A one-dimensional mixture of two Bose gases and two Fermi gases with contact repulsion

Spinless particles fill an infinite line, with ħ = 1, total density 1 and pair potentials λc δ(x − x′). We bound the ground-state energy per particle, E, at λ = 0.02, 0.2, 0.5 and 5.

Species | Density | Mass | c with A | c with B | c with C | c with D
A (boson) | 0.5 | 1 | 3 | 2 | 0 | 4
B (boson) | 0.1 | 1 | 2 | 3 | 2 | 0
C (fermion) | 0.1 | 1 | 0 | 2 | – | 3
D (fermion) | 0.3 | 1 | 4 | 0 | 3 | –

Bounds on E and e(γ) are rounded outwards (lower ones down, upper ones up). Gaps come from the printed numbers.

A Lieb–Liniger gas of density n, inverse mass μ and coupling g has the energy density μn³e(γ)/2, with γ = g/(μn). Here e rises from γ at weak coupling to π²/3, and is enclosed from its integral equation, at the unrounded γ. The lowest state of any symmetry is bosonic, so this is a lower bound for any set of species that share μ and g. Split H into such pieces, where the μ's of those that hold a species add to at most its 1/mass, and the g's of those that hold a pair to at most its λc. The pieces' energies add to a lower bound. Like fermions never meet, so their coupling counts as ∞.

λ | Piece | n | μ | g | γ | e(γ) ≥ | Energy
0.02 | AB | 0.6 | 0.94 | 0.028 | 0.0496 | 0.04511 | 0.00458
0.02 | AD | 0.8 | 0.037 | 0.032 | 1.08 | 0.6782 | 0.00642
0.02 | BC | 0.2 | 0.06 | 0.032 | 2.67 | 1.260 | 0.00030
0.02 | CD | 0.4 | 0.018 | 0.06 | 8.33 | 2.177 | 0.00125
0.02 | C | 0.1 | 0.922 | ∞ | ∞ | 3.289 | 0.00152
0.02 | D | 0.3 | 0.945 | ∞ | ∞ | 3.289 | 0.04196
So E ≥ 0.0560. Unused coupling: AB 0.012, AD 0.048, BC 0.008.
0.2 | AD | 0.8 | 0.69 | 0.6 | 1.09 | 0.6809 | 0.1203
0.2 | BC | 0.2 | 0.69 | 0.4 | 2.90 | 1.325 | 0.0037
0.2 | CD | 0.4 | 0.18 | 0.6 | 8.33 | 2.177 | 0.0125
0.2 | B | 0.1 | 0.31 | 0.2 | 6.45 | 1.977 | 0.0003
0.2 | C | 0.1 | 0.13 | ∞ | ∞ | 3.289 | 0.0002
0.2 | D | 0.3 | 0.13 | ∞ | ∞ | 3.289 | 0.0058
So E ≥ 0.142. Unused coupling: AB 0.4, AD 0.2.
0.5 | AB | 0.6 | 0.091 | 0.026 | 0.476 | 0.3512 | 0.0035
0.5 | AD | 0.8 | 0.909 | 1.474 | 2.03 | 1.059 | 0.2464
0.5 | BC | 0.2 | 0.909 | 1 | 5.50 | 1.847 | 0.0067
0.5 | CD | 0.4 | 0.0905 | 1.5 | 41.4 | 2.994 | 0.0087
0.5 | C | 0.1 | 0.0005 | ∞ | ∞ | 3.289 | 8×10⁻⁷
0.5 | D | 0.3 | 0.0005 | ∞ | ∞ | 3.289 | 0.00002
So E ≥ 0.265. Unused coupling: AB 0.974, AD 0.526, BB 0.474.
5 | AD | 0.8 | 1 | 15 | 18.8 | 2.692 | 0.6892
5 | BC | 0.2 | 1 | 10 | 50.0 | 3.042 | 0.0122
So E ≥ 0.701. Unused coupling: AB 10, AD 5, BB 5, CD 15.

From above, a group of species shares one Lieb–Liniger wavefunction, with μ averaged over its particles and g over its pairs. Groups that overlap are independent, and add the mean field λc n n′ for each two of their species. Separate domains divide the line; n is then the density inside one, and its energy is weighted by its share.

λ | Group | Domain (share) | n | μ | g | γ | e(γ) ≤ | Energy
0.02 | AB | 1 (1) | 0.6 | 1 | 49/900 | 0.0907 | 0.07968 | 0.00861
0.02 | C | 1 (1) | 0.1 | 1 | ∞ | ∞ | 3.290 | 0.00165
0.02 | D | 1 (1) | 0.3 | 1 | ∞ | ∞ | 3.290 | 0.04442
Mean field adds 0.01420, so E ≤ 0.0689.
0.2 | AB | 1 (1) | 0.6 | 1 | 49/90 | 0.907 | 0.5931 | 0.0641
0.2 | C | 1 (1) | 0.1 | 1 | ∞ | ∞ | 3.290 | 0.0016
0.2 | D | 1 (1) | 0.3 | 1 | ∞ | ∞ | 3.290 | 0.0444
Mean field adds 0.1420, so E ≤ 0.253.
0.5 | A | 1 (0.48) | 25/24 | 1 | 1.5 | 1.44 | 0.8377 | 0.2272
0.5 | C | 1 (0.48) | 5/24 | 1 | ∞ | ∞ | 3.290 | 0.0071
0.5 | B | 2 (0.52) | 5/26 | 1 | 1.5 | 7.80 | 2.127 | 0.0039
0.5 | D | 2 (0.52) | 15/26 | 1 | ∞ | ∞ | 3.290 | 0.1643
So E ≤ 0.403.
5 | A | 1 (0.6) | 5/6 | 1 | 15 | 18.0 | 2.672 | 0.4639
5 | C | 1 (0.6) | 1/6 | 1 | ∞ | ∞ | 3.290 | 0.0046
5 | B | 2 (0.4) | 0.25 | 1 | 15 | 60.0 | 3.082 | 0.0096
5 | D | 2 (0.4) | 0.75 | 1 | ∞ | ∞ | 3.290 | 0.2776
So E ≤ 0.756.

Method | λ = 0.02 | λ = 0.2 | λ = 0.5 | λ = 5
E ≥, pieces of one species (0.04 s per λ) | 0.0527 | 0.092 | 0.131 | 0.228
E ≥, pieces of up to two species (0.07 s) | 0.0560 | 0.142 | 0.265 | 0.701
E ≥, pieces of up to three species (0.08 s) | 0.0560 | 0.142 | 0.265 | 0.701
E ≥, pieces of up to four species (0.07 s) | 0.0560 | 0.142 | 0.265 | 0.701
E ≤, all independent | 0.0690 | 0.255 | 0.537 | 4.279
E ≤, one group | 1.6450 | 1.645 | 1.645 | 1.645
E ≤, all apart | 0.2130 | 0.488 | 0.719 | 1.416
E ≤, best grouping | 0.0689 | 0.253 | 0.403 | 0.756
best gap/upper bound | 19% | 44% | 34% | 7.3%